Tangent bounds for a 3D quantum dot with 12 electrons (9 up, 3 down) at coupling 2

In the 3D continuum and in oscillator units, 12 electrons (9 up, 3 down) have H = Σ (pᵢ² + rᵢ²)/2 + Σ 2/rᵢⱼ, with 66 pairs. Bound the lowest energy E.

Final and intermediate bounds are rounded outwards (lower ones down, upper ones up), with their coefficients rounded in the safe direction. Gaps come from the printed bounds.

1. No repulsion. The shells hold 1, 3, 5 up and 1, 2 down, with 15 quanta in all, so E ≥ 15 + 18 = 33.

2. One tangent. 1/r is convex in r², so 1/r ≥ 3/(2d) − r²/(2d³) for any d > 0, which leaves a solvable oscillator. The sum of rᵢⱼ² is the particle number times the sum of squared distances from the centre of mass, so only the relative modes soften, to a frequency Ω. Here Ω² = 1 − 24/d³ and the constant is 198/d. Filling shells, the relative modes give at least (63/2)Ω. At and near the optimized d:
d = 2.9: Ω = √(1 − 24/2.9³) ≥ 0.1262 and E ≥ 3/2 + (63/2)·0.1262 + 198/2.9 ≥ 73.75
d = 3.24: Ω = √(1 − 24/3.24³) ≥ 0.5425 and E ≥ 3/2 + (63/2)·0.5425 + 198/3.24 ≥ 79.69
d = 4.1: Ω = √(1 − 24/4.1³) ≥ 0.8073 and E ≥ 3/2 + (63/2)·0.8073 + 198/4.1 ≥ 75.22

3. A tangent for each kind of pair. Take d = 3.1 for the 27 ↑↓ pairs, 3.34 for the 36 ↑↑ pairs and 3.3 for the three ↓↓ pairs.
The ↑ and ↓ clouds oscillate against each other at √(1 − 24/3.1³) ≥ 0.4408.
Within ↑ there are at least 25 quanta with zero-point motion, at √(1 − 18/3.34³ − 6/3.1³) ≥ 0.5616.
Within ↓ there are at least 5 quanta with zero-point motion, at √(1 − 6/3.3³ − 18/3.1³) ≥ 0.4783.
E ≥ 3/2 + (3/2)·0.4408 + 25·0.5616 + 5·0.4783 + 81/3.1 + 108/3.34 + 9/3.3 ≥ 79.78.

4. Onsager's smearing. Smear each electron over a ball of radius 0.44R, which can only lower the repulsion, and add an opposite ball of charge 12 and radius R at their centre of mass. The field's energy is positive, a ball's own is 0.6Q²/radius, and the big one's potential at a distance s is at least 12(3R² − s²)/(2R³). So Σ 1/rᵢⱼ ≥ C/R − Σ rᵢⱼ²/(2R³), with C = 1.5·12² − 0.3·12²·0.44² − 0.6·12² − 0.6·12/0.44 ≥ 104.8, where step 2 had 99.
R = 3.2: Ω = √(1 − 24/3.2³) ≥ 0.5172 and E ≥ 3/2 + (63/2)·0.5172 + 209.6/3.2 ≥ 83.29

5. A determinant. Fill the unit oscillator's orbitals, labelled by Cartesian quanta: (0,0,0) (1,0,0) (0,1,0) (0,0,1) (2,0,0) (1,1,0) (1,0,1) (0,1,1) (0,0,2) for spin up; (0,0,0) (1,0,0) (0,1,0) for spin down. The pair distribution follows from the form factors ⟨a|e^(ik·r)|b⟩, quoted without e^(−x/2), where x = k²/2. Each mode contributes the Laguerre polynomial Lₙ(y) on the diagonal, and the squared modulus (m!/n!)y^(n−m)[Lₘ^(n−m)(y)]² between m < n quanta, with y half the square of that component of k.
Averaged over directions, the square of the diagonal form factors' sum is 144 − 120x + 523x²/15 − 144x³/35 + 8x⁴/45.
Exchange removes the sum of all squared moduli, 9 + 61x²/15 − 24x³/35 + 8x⁴/45 (spin up) and 3 + 8x²/15 (spin down).
Halving the rest, Σ⟨e^(ik·rᵢⱼ)⟩ = (66 − 60x + 227x²/15 − 12x³/7)e^(−x). By Fourier transformation, xʲe^(−x) adds to ⟨rˢ⟩ the Gaussian's value times (−s/2)(1 − s/2)…(j − 1 − s/2).
In Σ⟨1/rᵢⱼ⟩ the powers of x count as 1, 1/2, 3/4, 15/8 times √(2/π), which gives (66 − 30 + 11.35 − 45/14)·√(2/π) ≤ 35.216.
No particle can lose a quantum, so the centre of mass is in its ground state, and the relative motion has the oscillator energy 15 + 33/2 = 63/2, half of it kinetic.

6. The upper bound. Stretching only the relative coordinates by t gives ⟨H⟩ ≤ 3/2 + 63/(4t²) + 63t²/4 + 70.432/t. At t = 1.43, E ≤ 90.67.

Result: 83.29 ≤ E ≤ 90.67. Relative to the trial energy's rise above step 1, 57.67, the gaps are 19.0% (one tangent), 18.9% (tangents by spin) and 12.8% (Onsager). The trial state's pairs have an rms distance of 1.43·√(12·(63/2)/66) ≈ 3.42 and a mean 1/r of 0.373, where step 2's tangent at d = 3.24 credits them with 0.291.

The smearing and the same determinant at other couplings, with gaps relative to the upper bound's rise above 33:
Coupling 0.4: 44.491 ≤ 3/2 + (63/2)·√(1 − 4.8/2.54³) + 41.92/2.54 ≤ E ≤ 3/2 + (63/4)(1.1² + 1/1.1²) + 14.0864/1.1 ≤ 46.380, a gap of 14.1%
Coupling 1.2: 65.024 ≤ 3/2 + (63/2)·√(1 − 14.4/2.9³) + 125.76/2.9 ≤ E ≤ 3/2 + (63/4)(1.28² + 1/1.28²) + 42.2592/1.28 ≤ 69.933, a gap of 13.3%
Coupling 3: 103.98 ≤ 3/2 + (63/2)·√(1 − 36/3.54³) + 314.4/3.54 ≤ E ≤ 3/2 + (63/4)(1.6² + 1/1.6²) + 105.648/1.6 ≤ 114.01, a gap of 12.4%
Coupling 5: 140.69 ≤ 3/2 + (63/2)·√(1 − 60/4.07³) + 524/4.07 ≤ E ≤ 3/2 + (63/4)(1.83² + 1/1.83²) + 176.08/1.83 ≤ 155.17, a gap of 11.9%
Coupling 10: 217.4 ≤ 3/2 + (63/2)·√(1 − 120/5³) + 1048/5 ≤ E ≤ 3/2 + (63/4)(2.3² + 1/2.3²) + 352.16/2.3 ≤ 240.91, a gap of 11.3%